Supersymmetric fermions on a graph of seven sites and ten bonds

Spinless fermions may not occupy both ends of a bond, and the bonds are 1–2, 2–3, 2–4, 3–5, 3–6, 4–5, 4–6, 4–7, 5–6, 6–7. Pᵢ projects on the states with all neighbours of i empty, and H = Σᵢ λᵢ²Pᵢ + Σ λᵢλⱼ(Pᵢc†ᵢcⱼPⱼ + h.c.), the second sum over bonds. Find the lowest eigenvalue E₀, and the particle numbers N at which it occurs, for
  (a) λ = (1, 1, 1, 1, 1, 1, 1)
  (b) λ = (1, 1, 1, 1, 1, 3, 1)
  (c) λ = (1, 1, 2, 1, 1, 1, 1)
  (d) λ = (1, 1, 2, 1, 1, 2, 1)

(a) Q = Σ λᵢcᵢPᵢ has Q² = 0 and QQ† + Q†Q = H. So H ≥ 0, and Q pairs every state of positive energy with one of the other parity. Counting configurations by N gives Witten's index 1 − 7 + 11 − 4 = 1, so E₀ = 0. With kets listing the occupied sites, created in ascending order, Q|i⟩ = λᵢ|∅⟩ and
  Q|13⟩ = −|1⟩ + |3⟩; Q|14⟩ = −|1⟩ + |4⟩; Q|15⟩ = −|1⟩ + |5⟩; Q|16⟩ = −|1⟩ + |6⟩; Q|17⟩ = −|1⟩ + |7⟩; Q|25⟩ = −|2⟩ + |5⟩; Q|26⟩ = −|2⟩ + |6⟩; Q|27⟩ = −|2⟩ + |7⟩; Q|34⟩ = −|3⟩ + |4⟩; Q|37⟩ = −|3⟩ + |7⟩; Q|57⟩ = −|5⟩ + |7⟩
  Q|134⟩ = |13⟩ − |14⟩ + |34⟩; Q|137⟩ = |13⟩ − |17⟩ + |37⟩; Q|157⟩ = |15⟩ − |17⟩ + |57⟩; Q|257⟩ = |25⟩ − |27⟩ + |57⟩
On N = 1 to 3, Q has the ranks 1, 6, 4, whatever the λ, as rescaling each ket by the product of its λᵢ shows. A sector has as many zero-energy states as configurations, minus the ranks of Q into it and out of it. At N = 2 the number of zero-energy states is 11 − 6 − 4 = 1, namely −8|13⟩ − 4|14⟩ − 23|15⟩ + 55|16⟩ − 20|17⟩ + 26|25⟩ − 55|26⟩ + 29|27⟩ + 4|34⟩ − 12|37⟩ + 3|57⟩. On that state Q gives the coefficients 8 + 4 + 23 − 55 + 20 on |1⟩, −26 + 55 − 29 on |2⟩, −8 − 4 + 12 on |3⟩, −4 + 4 on |4⟩, −23 + 26 − 3 on |5⟩, 55 − 55 on |6⟩, −20 + 29 − 12 + 3 on |7⟩, and Q† gives −8 + 4 + 4 on |134⟩, −8 + 20 − 12 on |137⟩, −23 + 20 + 3 on |157⟩, 26 − 29 + 3 on |257⟩. All these sums vanish. So E₀ = 0, and it occurs only at N = 2.

(b) Now
  Q|13⟩ = −|1⟩ + |3⟩; Q|14⟩ = −|1⟩ + |4⟩; Q|15⟩ = −|1⟩ + |5⟩; Q|16⟩ = −3|1⟩ + |6⟩; Q|17⟩ = −|1⟩ + |7⟩; Q|25⟩ = −|2⟩ + |5⟩; Q|26⟩ = −3|2⟩ + |6⟩; Q|27⟩ = −|2⟩ + |7⟩; Q|34⟩ = −|3⟩ + |4⟩; Q|37⟩ = −|3⟩ + |7⟩; Q|57⟩ = −|5⟩ + |7⟩
  Q|134⟩ = |13⟩ − |14⟩ + |34⟩; Q|137⟩ = |13⟩ − |17⟩ + |37⟩; Q|157⟩ = |15⟩ − |17⟩ + |57⟩; Q|257⟩ = |25⟩ − |27⟩ + |57⟩
On N = 1 to 3, Q has the ranks 1, 6, 4. At N = 2 the number of zero-energy states is 11 − 6 − 4 = 1, namely −24|13⟩ − 12|14⟩ − 69|15⟩ + 55|16⟩ − 60|17⟩ + 78|25⟩ − 55|26⟩ + 87|27⟩ + 12|34⟩ − 36|37⟩ + 9|57⟩. On that state Q gives the coefficients 24 + 12 + 69 − 165 + 60 on |1⟩, −78 + 165 − 87 on |2⟩, −24 − 12 + 36 on |3⟩, −12 + 12 on |4⟩, −69 + 78 − 9 on |5⟩, 55 − 55 on |6⟩, −60 + 87 − 36 + 9 on |7⟩, and Q† gives −24 + 12 + 12 on |134⟩, −24 + 60 − 36 on |137⟩, −69 + 60 + 9 on |157⟩, 78 − 87 + 9 on |257⟩. All these sums vanish. So E₀ = 0, and it occurs only at N = 2.

(c) Now
  Q|13⟩ = −2|1⟩ + |3⟩; Q|14⟩ = −|1⟩ + |4⟩; Q|15⟩ = −|1⟩ + |5⟩; Q|16⟩ = −|1⟩ + |6⟩; Q|17⟩ = −|1⟩ + |7⟩; Q|25⟩ = −|2⟩ + |5⟩; Q|26⟩ = −|2⟩ + |6⟩; Q|27⟩ = −|2⟩ + |7⟩; Q|34⟩ = −|3⟩ + 2|4⟩; Q|37⟩ = −|3⟩ + 2|7⟩; Q|57⟩ = −|5⟩ + |7⟩
  Q|134⟩ = |13⟩ − 2|14⟩ + |34⟩; Q|137⟩ = |13⟩ − 2|17⟩ + |37⟩; Q|157⟩ = |15⟩ − |17⟩ + |57⟩; Q|257⟩ = |25⟩ − |27⟩ + |57⟩
On N = 1 to 3, Q has the ranks 1, 6, 4. At N = 2 the number of zero-energy states is 11 − 6 − 4 = 1, namely −10|13⟩ − 4|14⟩ − 17|15⟩ + 52|16⟩ − 11|17⟩ + 23|25⟩ − 52|26⟩ + 29|27⟩ + 2|34⟩ − 12|37⟩ + 6|57⟩. On that state Q gives the coefficients 20 + 4 + 17 − 52 + 11 on |1⟩, −23 + 52 − 29 on |2⟩, −10 − 2 + 12 on |3⟩, −4 + 4 on |4⟩, −17 + 23 − 6 on |5⟩, 52 − 52 on |6⟩, −11 + 29 − 24 + 6 on |7⟩, and Q† gives −10 + 8 + 2 on |134⟩, −10 + 22 − 12 on |137⟩, −17 + 11 + 6 on |157⟩, 23 − 29 + 6 on |257⟩. All these sums vanish. So E₀ = 0, and it occurs only at N = 2.

(d) Now
  Q|13⟩ = −2|1⟩ + |3⟩; Q|14⟩ = −|1⟩ + |4⟩; Q|15⟩ = −|1⟩ + |5⟩; Q|16⟩ = −2|1⟩ + |6⟩; Q|17⟩ = −|1⟩ + |7⟩; Q|25⟩ = −|2⟩ + |5⟩; Q|26⟩ = −2|2⟩ + |6⟩; Q|27⟩ = −|2⟩ + |7⟩; Q|34⟩ = −|3⟩ + 2|4⟩; Q|37⟩ = −|3⟩ + 2|7⟩; Q|57⟩ = −|5⟩ + |7⟩
  Q|134⟩ = |13⟩ − 2|14⟩ + |34⟩; Q|137⟩ = |13⟩ − 2|17⟩ + |37⟩; Q|157⟩ = |15⟩ − |17⟩ + |57⟩; Q|257⟩ = |25⟩ − |27⟩ + |57⟩
On N = 1 to 3, Q has the ranks 1, 6, 4. At N = 2 the number of zero-energy states is 11 − 6 − 4 = 1, namely −10|13⟩ − 4|14⟩ − 17|15⟩ + 26|16⟩ − 11|17⟩ + 23|25⟩ − 26|26⟩ + 29|27⟩ + 2|34⟩ − 12|37⟩ + 6|57⟩. On that state Q gives the coefficients 20 + 4 + 17 − 52 + 11 on |1⟩, −23 + 52 − 29 on |2⟩, −10 − 2 + 12 on |3⟩, −4 + 4 on |4⟩, −17 + 23 − 6 on |5⟩, 26 − 26 on |6⟩, −11 + 29 − 24 + 6 on |7⟩, and Q† gives −10 + 8 + 2 on |134⟩, −10 + 22 − 12 on |137⟩, −17 + 11 + 6 on |157⟩, 23 − 29 + 6 on |257⟩. All these sums vanish. So E₀ = 0, and it occurs only at N = 2.